Ground-space overlaps and the gap of an anisotropic spin-½ ladder with an exact ground state

On an infinite chain with the rung singlet |s⟩ and the rung triplets |+⟩, |0⟩, |−⟩, Ω has amplitudes ⋯A(s₁)A(s₂)⋯, where
A(s) = [[1,0], [0,1]]
A(+) = [[0,8], [0,0]]
A(0) = [[4,0], [0,−4]]
A(−) = [[0,0], [−1,0]]
In H = Σhᵢ, each h projects 2 adjacent sites on the kernel of their density matrix in Ω. Bound the bulk gap Δ.

All bounds are rounded outwards (lower ones down, upper ones up). Percentages come from the printed bounds.

The entries of A(s₁)A(s₂) give the 2-site states that occur in Ω:
(1,1): |ss⟩ + 4|s0⟩ − 8|+−⟩ + 4|0s⟩ + 16|00⟩
(1,2): 8|s+⟩ + 8|+s⟩ − 32|+0⟩ + 32|0+⟩
(2,1): −|s−⟩ + 4|0−⟩ − |−s⟩ − 4|−0⟩
(2,2): |ss⟩ − 4|s0⟩ − 4|0s⟩ + 16|00⟩ − 8|−+⟩
They span 4 of 16 dimensions. Products of length 1 span all 2×2 matrices and 2 sites have exactly 4 zero-energy states. So on any longer stretch those differ only by their end indices, and Ω is the infinite chain's only one.

Lower bounds. Let εₘ be the least nonzero level of m consecutive terms with open ends. Terms more than 1 apart commute, so their products are ≥ 0, and ‖h‖ ≤ 1. Squaring the block and adding its translates, as Knabe did, then gives Δ ≥ (mεₘ − 1)/(m − 1). A semidefinite program also finds a γ for which H² − γH splits into positive m-term pieces and positive distant products, so Δ ≥ γ.
m | largest matrix | εₘ ≥ | Knabe | unknowns in the program | γ | seconds
2 | 20 | 19/34 | 2/17 | 24 | 0.117647 | 0.04
3 | 70 | 0.3760 | 0.064 | – | not run | 0.01
4 | 252 | 0.2861 | 0.0481 | – | not run | 0.1
5 | 924 | 0.2358 | 0.0447 | – | not run | 2

The transfer map E(X) = ΣA(s)XA(s)ᵀ is [[17,64], [1,17]] on X₁₁,X₂₂ and −15 on X₁₂ (likewise transposed). From (x + 15)²(x − 9)(x − 25) = 0 its top eigenvalue is λ = 25, with left eigenvector L = diag(1, 8) and right R = diag(8, 1). The next in modulus is −15, so the correlation length is 1.96.

Inner products of n-site ground states are entries of Eⁿ, here block by block:
E²: [[353,2176], [34,353]]; 225
E³: [[8177,59584], [931,8177]]; −3375
They fix δ = ‖G_XY G_YZ − G_XYZ‖, where G projects on the zero-energy states of adjacent stretches X, Y, Z. Following Fannes, Nachtergaele and Werner, cover the chain by blocks XY of m terms, s = |X| = |Z| sites apart. Each is at least εₘ(1 − G), and those projectors add up to an operator with gap at least 1 − 2δ. Averaging over the s placements gives Δ ≥ (s/m)εₘ(1 − 2δ):
2+1+2 sites: δ ≤ 0.548, no bound
2+2+2 sites: δ ≤ 0.319, Δ ≥ (2/3)·0.3760·0.362 ≥ 0.0907
3+2+3 sites: δ ≤ 0.346, Δ ≥ (3/4)·0.2861·0.308 ≥ 0.0660
3+3+3 sites: δ ≤ 0.207, Δ ≥ (3/5)·0.2358·0.586 ≥ 0.0829
Nachtergaele's martingale method instead sorts an excitation by the leftmost site Z at which it leaves the ground space. If YZ has n sites and m terms, X is infinite and δ√n < 1, then Δ ≥ εₘ(1 − δ√n)²/m:
∞+2+1 sites: δ ≤ 0.295, δ√3 ≤ 0.511, Δ ≥ 19/34·0.489²/2 ≥ 0.0668
∞+3+1 sites: δ ≤ 0.175, δ√4 ≤ 0.35, Δ ≥ 0.3760·0.65²/3 ≥ 0.0529
∞+4+1 sites: δ ≤ 0.104, δ√5 ≤ 0.233, Δ ≥ 0.2861·0.767²/4 ≥ 0.0420
∞+5+1 sites: δ ≤ 0.0623, δ√6 ≤ 0.153, Δ ≥ 0.2358·0.847²/5 ≥ 0.0338

One site has density matrix [[1,0,0,0], [0,4,0,0], [0,0,16,0], [0,0,0,4]]/25. A single mode Σₓe^(ikx)(Oₓ − ⟨O⟩)Ω is orthogonal to Ω, so Δ is at most its energy f/S, where f and S are the Fourier sums over all x of ⟨O₀†HOₓ⟩ and of the connected Cₓ = ⟨O₀†Oₓ⟩. Cₓ and S come from unrounded values. The 9 best distinct bounds from Sᶻ and the |s⟩⟨t|, with k the best multiple of π/2 or π/3 for each O:
O | ⟨O⟩ | C₀, C₁, C₂ | f | k | S | Δ ≤
Sᶻ | 0 | 8/25, −64/625, −0.0369 | 104/289 − (104/289) cos k | π/3 | 136/481 | 0.637
|s⟩⟨0| | 0 | 16/25, 16/625, 0.00922 | 1.06 − 0.142 cos k | 0 | 18/25 | 1.28
|+⟩⟨s| | 0 | 1/25, 4/625, −12/3125 | 15/289 + 0.0393 cos k | 2π/3 | 99/2375 | 0.774
|+⟩⟨+| | 4/25 | 84/625, −16/625, −0.00922 | 52/289 − (68/625) cos k | π/3 | 0.125 | 1.01
|+⟩⟨0| | 0 | 16/25, −64/625, 192/3125 | 240/289 + 0.1393 cos k | π | 144/125 | 0.600
|+⟩⟨−| | 0 | 4/25, 0, 0 | 4/17 − (36/425) cos k | 0 | 4/25 | 16/17
|0⟩⟨s| | 0 | 1/25, 16/625, 0.00922 | 63/2890 + (247/14450) cos k | 0 | 3/25 | 281/867
|0⟩⟨+| | 0 | 4/25, −64/625, 192/3125 | 126/1445 − 0.0266 cos k | π | 84/125 | 0.170
|0⟩⟨0| | 16/25 | 144/625, 0, 0 | 504/1445 − (20232/180625) cos k | 0 | 144/625 | 297/289
Optimizing a plane wave of one tensor that replaces the A's on 1, 2, 3, 4 sites (12, 48, 192, 768 parameters, 4 s) gives Δ ≤ 0.117648, 0.117648, 0.117648, 0.117648 at k = π.

So 2/17 ≤ Δ ≤ 0.117648, a width of under 0.001% of the upper bound. Overlapping blocks reach 77% of the upper bound, and the martingale method 57%.